Bounds on ground-state correlations in the Hubbard model on the cross-linked ladder at n = 1

Spin-½ electrons move on an infinite one-dimensional lattice with sites A and B in each cell. Each cell's bonds, with the far end's cell offset in brackets, are of three types:
  α (legs): A–A(1), B–B(1), with t = 1
  β (rungs): A–B, with t = 1
  γ (diagonals): A–B(1), B–A(1), with t = −0.3
Each site has five bonds.

  H = −Σ_bonds t T_ij + Σ_sites U d_i,

with T_ij = Σ_σ (c†_iσ c_jσ + h.c.), n_i = n_i↑ + n_i↓ and d_i = n_i↑ n_i↓. Here U = 3. There is n = 1 electron per site, and e is the ground-state energy per site. What can be proved about ⟨d(A0)⟩ and ⟨T(A0,A1)⟩ and about other local means, in any ground state averaged over the translations and point symmetries of H? Sites are named by position, so B1 is site B of cell 1.

Bounds and proved ranges are rounded outwards (lower ends down, upper ends up), and a tiny safety margin can shift even round values. Percentages and ratios come from the printed numbers.

Averaging also over spin rotations changes none of the means bounded here. The state's expectation values (moments) have the given density, and obey four more kinds of constraint. Minimizing and maximizing a mean over all symmetric moments that do so is a semidefinite program, whose dual certifies the range.

Positivity: ⟨O†O⟩ ≥ 0 for every O on one bond, and for all linear combinations of the following. Operators are taken from windows: those of radius 0 to 2, counted in bonds, around the sites A0 B0 A1 B1 hold 4, 8 and 12 sites. The largest supplies c_i; b_i. That of radius 0 supplies S_i; {n_i, n_i²}; c_i c_i; c†_i c_j; c_i c_j; ñ_i c_j; S_i c_j; c†_i c_j c_j; S_i S_j; c†_i c_j c_k. Here a pair i, j is a bond; a triple i, j, k is any three connected sites; ñ_i = n_i − 1; b_iσ = (2n_i,−σ − 1)c_iσ; S is the spin. Adjoints and all spin components are included. Positivity is also imposed for all O on the sites A0 B0 A1 B1. These involve 530 moments and give e ≥ −0.9192.

Energy: a ground state lies below every trial state. Uncorrelated sites, filled at random so as to minimize just the on-site terms, have energy 0. A Hartree–Fock state in a doubled cell (local spins up to 0.31, hardly any net spin) gives e ≤ −0.7658. Matrix-product states of bond dimension 16, 40 and 100 give e ≤ −0.8015, −0.8278 and −0.8345. So the moments' energy is held below −0.8345.

Stationarity: ⟨[H, O]⟩ = 0 for every number-conserving O. A search among O of low degree gave 19 independent equations with no new moments, raising the bound to −0.9178. Of three simple examples, the two most violated without stationarity follow. We write P_ij = c†_i↑ c†_i↓ c_j↓ c_j↑ + h.c., X_ij = Σ_σ (c†_iσ c_jσ + h.c.) n_i,−σ, Y_ij = Σ_σ (c†_iσ c_jσ + h.c.)(n_i,−σ − n_j,−σ)², S_ij = ½ c†_i σ c_j + h.c. (σ being the Pauli matrices) and R_kij = c†_k↑ c†_k↓ (c_i↓ c_j↑ + c_j↓ c_i↑) + h.c.
O = Σ_σ n_i,−σ c†_iσ c_jσ − h.c., with i = A2, j = A1, gives after merging equivalent terms
  4⟨d(A1)⟩ − 0.3⟨X(A1,B1)⟩ − ⟨n(A1) n(A2)⟩ + 4⟨S(A1)·S(A2)⟩ + 2⟨P(A1,A2)⟩ + 1.5⟨Y(A1,A2)⟩ + ⟨X(A1,B2)⟩ + ⟨X(A0,A2)⟩ − 0.3⟨X(B0,A2)⟩ − 0.5⟨n(A1) T(B1,A2)⟩ + 0.15⟨n(A2) T(A1,B1)⟩ + 2⟨S(A1)·S(B1,A2)⟩ − 0.6⟨S(A2)·S(A1,B1)⟩ + ⟨R(A1,B1,A2)⟩ − 0.3⟨R(A2,A1,B1)⟩ − 0.5⟨n(A2) T(A1,A3)⟩ + 2⟨S(A2)·S(A1,A3)⟩ + ⟨R(A2,A1,A3)⟩ + 0.15⟨n(A2) T(A1,B3)⟩ − 0.6⟨S(A2)·S(A1,B3)⟩ − 0.3⟨R(A2,A1,B3)⟩ = 0.
Without stationarity, the moments found at the lowest and highest ⟨d(A0)⟩ make it −1.01 and 0.86.
O = Σ_σ n_i,−σ c†_iσ c_jσ − h.c., with i = B0, j = A0, gives after merging equivalent terms
  4⟨d(A0)⟩ − ⟨n(A0) n(B0)⟩ + 4⟨S(A0)·S(B0)⟩ + 2⟨P(A0,B0)⟩ + 1.5⟨Y(A0,B0)⟩ − 0.6⟨X(A0,A1)⟩ + 2⟨X(A0,B1)⟩ − ⟨n(A0) T(B0,A1)⟩ + 0.3⟨n(B0) T(A0,A1)⟩ + 4⟨S(A0)·S(B0,A1)⟩ − 1.2⟨S(B0)·S(A0,A1)⟩ + 2⟨R(A0,B0,A1)⟩ − 0.6⟨R(B0,A0,A1)⟩ = 0.
From the best trial state's unrounded means these terms are about 0.570, −0.954, −0.514, 0.089, 0.671, −0.283, 0.115, 0.140, 0.283, −0.379, 0.0003, 0.263 and −0.001, which cancel to three decimals. Without stationarity, the moments found at the lowest and highest ⟨d(A0)⟩ make it −0.65 and 0.43.

Stability: the state is a ground state of H − μN for some chemical potential μ, so ⟨O†[H − μN, O]⟩ ≥ 0. This is imposed for linear combinations of one-site operators from the window of radius 0. Since μ is unknown, they have to conserve N. For Hermitian O it is the sum rule ⟨[O, [H, O]]⟩ ≥ 0:
  O = d(A0) gives ⟨X(A0,B0)⟩ + 2⟨X(A0,A1)⟩ − 0.6⟨X(A0,B1)⟩ ≥ 0;
  O = n(A0) gives ⟨T(A0,B0)⟩ + 2⟨T(A0,A1)⟩ − 0.6⟨T(A0,B1)⟩ ≥ 0.

The table has the proved ranges as constraints are added, and then as some are weakened again.
constraints | ⟨d(A0)⟩ | ⟨T(A0,A1)⟩ | seconds
single bonds and energy | 0.007 to 0.449 | −0.183 to 2.000 | 0.1
positivity and energy | 0.069 to 0.213 | 0.640 to 1.238 | 6
+ stationarity | 0.095 to 0.200 | 0.668 to 1.205 | 5
+ stability | 0.095 to 0.200 | 0.668 to 1.205 | 5
all four, with the mean-field ceiling −0.7658 | 0.081 to 0.224 | 0.489 to 1.245 | 5
no energy ceiling | 0.000 to 0.501 | −0.292 to 1.275 | 4
no energy ceiling and no stability | 0.000 to 0.501 | −1.275 to 1.275 | 5
For ⟨d(A0)⟩, stationarity narrows the range by 27%. With no ceiling it is 4.8 times as wide. For ⟨T(A0,A1)⟩, stationarity narrows the range by 10%. With no ceiling it is 2.9 times as wide, and there stability cuts 39% of the range.

With all constraints, the proved ranges are these, beside uncertified values.
mean | bonds apart | proved range | best trial state | mean field
⟨d(A0)⟩ | 0 | 0.095 to 0.200 | 0.142 | 0.156
⟨T(A0,A1)⟩ | 1 | 0.668 to 1.205 | 0.940 | 0.887
⟨T(A0,B0)⟩ | 1 | 0.146 to 1.035 | 0.639 | 0.694
⟨T(A0,B1)⟩ | 1 | −0.183 to 0.083 | −0.009 | 0.000
⟨S(A0)·S(B0)⟩ | 1 | −0.410 to 0.090 | −0.129 | −0.139
⟨S(A0)·S(A1)⟩ | 1 | −0.419 to −0.039 | −0.219 | −0.168
⟨S(A0)·S(B1)⟩ | 1 | −0.207 to 0.154 | 0.071 | 0.097
⟨n(A0) n(B0)⟩ | 1 | 0.874 to 1.066 | 0.954 | 0.940
⟨n(A0) n(B1)⟩ | 1 | 0.888 to 1.083 | 0.989 | 0.989
⟨n(A0) n(A1)⟩ | 1 | 0.800 to 0.991 | 0.917 | 0.902
⟨P(A0,A1)⟩ | 1 | 0.019 to 0.181 | 0.083 | 0.098
⟨P(A0,B0)⟩ | 1 | −0.053 to 0.113 | 0.045 | 0.060
⟨P(A0,B1)⟩ | 1 | −0.100 to 0.070 | −0.011 | −0.011

The sign of the spin correlation is antiferromagnetic for ⟨S(A0)·S(A1)⟩, and left open for ⟨S(A0)·S(B0)⟩ and ⟨S(A0)·S(B1)⟩. The ranges exclude none of the mean-field values. The energy itself is known to 10% of the 0.8345 gained over the uncorrelated sites: −0.9178 ≤ e ≤ −0.8345.